Do 4pσ and 4fπ cross in ClLi¹⁹⁺?

An electron in ℝ³ has H = −½Δ − 17/r_A − 3/r_B in atomic units, with A and B fixed R apart. In ξ = (r_A+r_B)/R and η = (r_B−r_A)/R, the level 4pσ has axial angular momentum m = 0, 2 nodes in ξ and one node in η, and 4fπ has m = 1, no node in ξ and 2 nodes in η (the names are those of the united atom). Are their energies E(R) ever equal?

Bounds are rounded outwards (lower ones down, upper ones up). The column "apart by at least" and the percentage come from the printed bounds.

4pσ starts from charge 20's 4p as −25/2 − (85/2)R². 3sσ and 4pσ never cross, so at large R they end at −289/18 (n = 3 on A) and −289/32 (n = 4 on A), 4pσ with parabolic numbers n₁ = 2, n₂ = 1. There it is about −289/32 − 3/R + 18/(17R²).
4fπ starts from charge 20's 4f as −25/2 − (85/56)R². 2pπ, 3dπ and 4fπ never cross, so at large R they end at −289/8 (n = 2 on A), −289/18 (n = 3 on A) and −289/32 (n = 4 on A), 4fπ with parabolic numbers n₁ = 0, n₂ = 2. There it is about −289/32 − 3/R − 36/(17R²).
These series put 4pσ lower at small R and 4fπ lower at large R.

With E = −2p²/R², 2r_Ar_B(H−E) is the sum of X = −∂(ξ²−1)∂ + m²/(ξ²−1) + p²(ξ²−1) − 20Rξ on ξ > 1 and Y = −∂(1−η²)∂ + m²/(1−η²) + p²(1−η²) − 14Rη on |η| < 1. 4pσ pairs X's third eigenvalue α with Y's second β, and 4fπ the lowest with the third. As α + β grows with p and vanishes at the level, a level is above a trial energy exactly when its α + β > 0 there. On Laguerre and Legendre series, X and Y are diagonal plus a sum of squares. Dropping the squares beyond a cut gives exact floors under α and β, and zeroing the coefficients beyond it gives ceilings.
At R = 0.2 and p = 0.505, 4pσ has α ≤ −2.62 and β ≤ 2.59, so α + β ≤ −0.03; 4fπ has α ≥ −12.0 and β ≥ 12.2, so α + β ≥ 0.2. So 4pσ < −2(0.505/0.2)² < 4fπ.
At R = 0.3 and p = 0.752, 4pσ has α ≥ −2.93 and β ≥ 2.97, so α + β ≥ 0.04; 4fπ has α ≤ −12.52 and β ≤ 12.45, so α + β ≤ −0.07. So 4fπ < −2(0.752/0.3)² < 4pσ.
Hence they cross between 0.2 and 0.3. At 0.3, cuts at N Laguerre and L Legendre terms give:
N | L | 4fπ | 4pσ | apart by at least | time
4 | 4 | [−13.1, −12.6] | [−13.6, −12.4] | overlap | 10 ms
5 | 6 | [−12.634, −12.633] | [−12.501, −12.500] | 0.132 | 10 ms

Bisecting [0.2, 0.3], with cuts that enclose each level to 1/30 of their difference before rounding:
R | 4pσ | 4fπ | lower | N, L (each the larger of the two levels')
0.25 | [−12.676, −12.673] | [−12.594, −12.593] | 4pσ | 6, 6
0.28 | [−12.572, −12.571] | [−12.617, −12.616] | 4fπ | 5, 6
0.26 | [−12.641, −12.640] | [−12.602, −12.600] | 4pσ | 5, 6
0.27 | [−12.6061, −12.6059] | [−12.6088, −12.6087] | 4fπ | 5, 7
0.265 | [−12.624, −12.623] | [−12.606, −12.604] | 4pσ | 5, 6
0.268 | [−12.6130, −12.6128] | [−12.6074, −12.6072] | 4pσ | 5, 6
0.269 | [−12.6095, −12.6094] | [−12.6081, −12.6080] | 4pσ | 5, 7
0.2695 | [−12.60774, −12.60772] | [−12.60841, −12.60839] | 4fπ | 5, 7
A crossing lies in [0.269, 0.2695], a range of 0.19%. The product RE falls as R grows, by the virial theorem, so the energy there is between 0.2695×(−12.608)/0.269 ≥ −12.632 and 0.269×(−12.609)/0.2695 ≤ −12.585, using long cuts for 4pσ's floor at 0.2695 and its ceiling at 0.269.

There, uncertified, 4pσ has kinetic energy 11.7, ⟨ξ⟩ = 3.21 and ⟨η⟩ = −0.13 in its eigenfunctions of X and Y, and 4fπ has 12.8, 5.16 and −0.06, so the slopes differ by 1.1/0.269 ≈ 4.1.

Since RE falls, on a stretch [x, y] the difference 4pσ − 4fπ is at least (y × 4pσ's floor at y − x × 4fπ's ceiling at x)/y:
on [0.554, 0.6], (0.554×12.8 − 0.6×11.7)/0.6 ≥ 0.118;
on [0.517, 0.554], (0.517×12.8 − 0.554×11.8)/0.554 ≥ 0.145;
on [0.486, 0.517], (0.486×12.8 − 0.517×11.9)/0.517 ≥ 0.132;
on [0.46, 0.486], (0.46×12.78 − 0.486×11.91)/0.486 ≥ 0.186;
on [0.438, 0.46], (0.438×12.76 − 0.46×11.98)/0.46 ≥ 0.169;
on [0.419, 0.438], (0.419×12.74 − 0.438×12.05)/0.438 ≥ 0.137;
on [0.403, 0.419], (0.403×12.73 − 0.419×12.11)/0.419 ≥ 0.133;
on [0.3, 0.3017], (0.3×12.63 − 0.3017×12.5)/0.3017 ≥ 0.0588.
With 15 more such stretches, not shown, that excludes a crossing from 0.3 to 0.6.